Ising model on the simple cubic lattice, with J₁, J₂, J₃, J₄, J₆ and J₇

The infinite simple cubic lattice consists of the integer points (x, y, z), with metric R² = x² + y² + z². Each site has a spin σ = ±1, and H = Σ J σᵢσⱼ, counting each pair once, with couplings labelled by symmetry class.

class | R² | example | pairs per site
1 | 1 | (0,0,0) to (1,0,0) | 3
2 | 2 | (0,0,0) to (1,1,0) | 6
3 | 3 | (0,0,0) to (1,1,1) | 4
4 | 4 | (0,0,0) to (2,0,0) | 3
6 | 6 | (0,0,0) to (2,1,1) | 12
7 | 8 | (0,0,0) to (2,2,0) | 6

Bound the ground-state energy per site, E₀, for (J₁, J₂, J₃, J₄, J₆, J₇) = (−12, 6, 2, 1, 5, 5) and (12, 9, 1, 5, 6, 5).

With spatial averages C = ⟨σᵢσⱼ⟩, the energy per site is E = 3J₁C₁ + 6J₂C₂ + 4J₃C₃ + 3J₄C₄ + 12J₆C₆ + 6J₇C₇. An inequality that holds in every state of a small cluster can be averaged over all the cluster's symmetry images. That makes it a linear constraint on these moments in any configuration, periodic or not. Below, a, b, c, … are the values on a cluster's sites, in order, and brackets give the classes of their pairs. Each step adds a constraint that the last optimum violates, and minimizes E again. The steps were picked from a wider search, with the final certificate known.

For (−12, 6, 2, 1, 5, 5), E = −36C₁ + 36C₂ + 8C₃ + 3C₄ + 60C₆ + 30C₇. Term by term, E ≥ −173 at the moments (C₁, C₂, C₃, C₄, C₆, C₇) = (1, −1, −1, −1, −1, −1).
On the equilateral triangle a (1,2,0), b (0,0,1), c (2,1,2) [all pairs in class 6], ⟨(a+b+c)²⟩ = 3 + 6C₆ ≥ 1, as the sum is odd, so L₁ = 1 + 3C₆ ≥ 0. It was −2 at the last optimum; now linear programming gives E ≥ −133 at (1, −1, −1, −1, −1/3, −1).
On the 5-site cluster a (−1,−1,−1), b (0,0,0), c (1,0,0), d (0,1,0), e (0,0,1) [bc, bd, be in class 1; cd, ce, de in 2; ab in 3; ac, ad, ae in 6], ⟨(a−b+c+d+e)²⟩ = 5 − 6C₁ + 6C₂ − 2C₃ + 6C₆ ≥ 1, so L₂ = 2 − 3C₁ + 3C₂ − C₃ + 3C₆ ≥ 0. It was −4; now E ≥ −85 at (1, 1/3, −1, −1, −1/3, −1).
On the centred tetrahedron a (0,0,0), b (2,2,0), c (1,1,1), d (2,0,2), e (0,2,2) [ac, bc, cd, ce in 3; ab, ad, ae, bd, be, de in 7], ⟨(a+b+c+d+e)²⟩ = 5 + 8C₃ + 12C₇ ≥ 1, so L₃ = 1 + 2C₃ + 3C₇ ≥ 0. It was −4; now E ≥ −45 at (1, 1/3, −1, −1, −1/3, 1/3).
On the centred octahedron a (0,0,−1), b (0,−1,0), c (−1,0,0), d (0,0,0), e (1,0,0), f (0,1,0), g (0,0,1) [ad, bd, cd, de, df, dg in 1; ab, ac, ae, af, bc, be, bg, cf, cg, ef, eg, fg in 2; ag, bf, ce in 4], ⟨(a+b+c−3d+e+f+g)²⟩ = 15 − 36C₁ + 24C₂ + 6C₄ ≥ 1, so L₄ = 7 − 18C₁ + 12C₂ + 3C₄ ≥ 0. It was −10, but (2/3, 2/3, 1, −1, −1/3, −1) still reaches −45.
On a (0,0,0), b (2,2,0), c (0,1,1), d (1,1,1), e (1,2,1), f (2,0,2), g (1,1,2), add these lines, whose means follow the arrows:
  −(cd + de + dg) → −3C₁
  ac + be + ce + cg + eg + fg → 6C₂
  −(ad + bd + df) → −3C₃
  ae + ag + bc + bg + cf + ef → 6C₆
  ab + af + bf → 3C₇
Over 2⁷ states the least sum is −3, so L₅ = 1 − C₁ + 2C₂ − C₃ + 2C₆ + C₇ ≥ 0. It was −1; now E ≥ −43 at (−1/3, −1, −1, −1/3, −1/3, 1/3).
On a (0,0,−1), b (1,1,−1), c (0,−1,0), d (−1,0,0), e (0,0,0), f (1,0,0), g (0,1,0), k (1,−1,1), l (0,0,1), m (−1,1,1) [ae, ce, de, ef, eg, el in 1; ab, ac, ad, af, ag, bf, bg, cd, cf, ck, cl, dg, dl, dm, fg, fk, fl, gl, gm, kl, lm in 2; be, ek, em in 3; al, cg, df in 4; ak, am, bc, bd, bl, cm, dk, fm, gk in 6; bk, bm, km in 7], ⟨(a+b+c+d−2e+f+g+k+l+m)²⟩ = 13 − 24C₁ + 42C₂ − 12C₃ + 6C₄ + 18C₆ + 6C₇ ≥ 1, so L₆ = 2 − 4C₁ + 7C₂ − 2C₃ + C₄ + 3C₆ + C₇ ≥ 0. It was −8/3; now E ≥ −207/5 at (7/15, 1/15, −1/5, 1/5, −1/3, −1/5).
The certificate is E + 207/5 = 12L₁ + (27/5)L₂ + (44/5)L₃ + (4/5)L₄ + 3L₅ + (3/5)L₆, in which no term is negative. From above, a search of periodic cells suggests σ = −1 only where 3y − z ≡ 0, 1, 3, 4, 7 mod 10 (10-site cell). Per cell 8 of 30, 28 of 60, 24 of 40, 12 of 30, 80 of 120 and 36 of 60 pairs are antiparallel, which matches the optimum, so E₀ = −207/5.
Relative to the ordering energy (a uniformly random configuration’s energy minus this one’s), 207/5, the gap went 318%, 221%, 105%, 8.7%, 8.7%, 3.9%, 0, and dropping one constraint reopens it to 47% (L₁), 4.7% (L₂), 76% (L₃), 8.7% (L₄), 5.8% (L₅) or 3.9% (L₆). As C₇ = −1/5 − (7/15)L₂ + (1/15)L₃ + (1/15)L₄ + L₅ − (1/5)L₆, any configuration within ε of E₀ has −1/5 − (1/3)ε ≤ C₇ ≤ −1/5 + (1/3)ε.

For (12, 9, 1, 5, 6, 5), E = 36C₁ + 54C₂ + 4C₃ + 15C₄ + 72C₆ + 30C₇. With L₁ to L₆, E ≥ −825/7 at (−1, −19/21, −1, −1, −1/3, 1/3).
On the sites of L₂, ⟨(a+b+c+d+e)²⟩ = 5 + 6C₁ + 6C₂ + 2C₃ + 6C₆ ≥ 1, so L₇ = 2 + 3C₁ + 3C₂ + C₃ + 3C₆ ≥ 0. It was −40/7; now E ≥ −83 at (−1, 1/3, 1, −1, −1/3, −1).
On the sites of L₃, ⟨(a+b−c+d+e)²⟩ = 5 − 8C₃ + 12C₇ ≥ 1, so L₈ = 1 − 2C₃ + 3C₇ ≥ 0. It was −4; now E ≥ −689/11 at (−8/33, −1/11, 0, −1, −1/3, −1/3).
On the sites of L₅, add:
  cd + de + dg → 3C₁
  ac + be + ce + cg + eg + fg → 6C₂
  ad + bd + df → 3C₃
  ae + ag + bc + bg + cf + ef → 6C₆
  ab + af + bf → 3C₇
Over 2⁷ states the least sum is −3, so L₉ = 1 + C₁ + 2C₂ + C₃ + 2C₆ + C₇ ≥ 0. It was −14/33; now E ≥ −647/11 at (−23/66, −1/11, 7/22, −1, −1/3, −4/33).
On the sites of L₄, ⟨(a+b+c+3d+e+f+g)²⟩ = 15 + 36C₁ + 24C₂ + 6C₄ ≥ 1, so L₁₀ = 7 + 18C₁ + 12C₂ + 3C₄ ≥ 0. It was −37/11; now E ≥ −8723/161 at (−32/161, −17/483, 26/161, −1, −1/3, −109/483).
On a (1,0,0), b (0,1,0), c (2,1,0), d (1,2,0), e (0,0,1), f (2,0,1), g (1,1,1), k (0,2,1), l (2,2,1), m (1,0,2), o (0,1,2), p (2,1,2), r (1,2,2) [ab, ac, ae, af, ag, bd, be, bg, bk, cd, cf, cg, cl, dg, dk, dl, eg, em, eo, fg, fm, fp, gk, gl, gm, go, gp, gr, ko, kr, lp, lr, mo, mp, or, pr in 2; ad, am, bc, bo, cp, dr, ef, ek, fl, kl, mr, op in 4; ak, al, ao, ap, bf, bl, bm, br, ce, ck, cm, cr, de, df, do, dp, ep, er, fo, fr, km, kp, lm, lo in 6; ar, bp, co, dm, el, fk in 7], ⟨(a+b+c+d+e+f−g+k+l+m+o+p+r)²⟩ = 13 + 24C₂ + 24C₄ + 48C₆ + 12C₇ ≥ 1, so L₁₁ = 1 + 2C₂ + 2C₄ + 4C₆ + C₇ ≥ 0. It was −1270/483; now E ≥ −197/5 at (−7/15, 1/15, 1/5, 1/5, −1/3, −1/5).
The certificate is E + 197/5 = 4L₁ + (28/5)L₇ + 5L₈ + (42/5)L₉ + (3/5)L₁₀ + (33/5)L₁₁. Take σ = −1 only where 4x + 5y − 2z ≡ 0, 1, 2, 3, 4 mod 10 (10-site cell). Per cell 22 of 30, 28 of 60, 16 of 40, 12 of 30, 80 of 120 and 36 of 60 pairs are antiparallel, which matches the optimum, so E₀ = −197/5.
Relative to the ordering energy, 197/5, the gap went 199%, 111%, 59%, 49%, 38%, 0, and dropping one constraint reopens it to 6.6% (L₁), 1.3% (L₇), 23% (L₈), 4.9% (L₉), 1.5% (L₁₀) or 38% (L₁₁). The simpler choice of σ = −1 only where 2x + 2y + z ≡ 0, 1 mod 4 (4-site cell) has moments (−2/3, 1/3, 0, 1/3, −1/3, −1/3), so the certificate's nonzero term is L₁₁ = 2/3, and it lies (33/5)·(2/3) = 22/5 above the lower bound.

The searches whose results were kept took 0.4 s, with candidate clusters and inequalities already listed.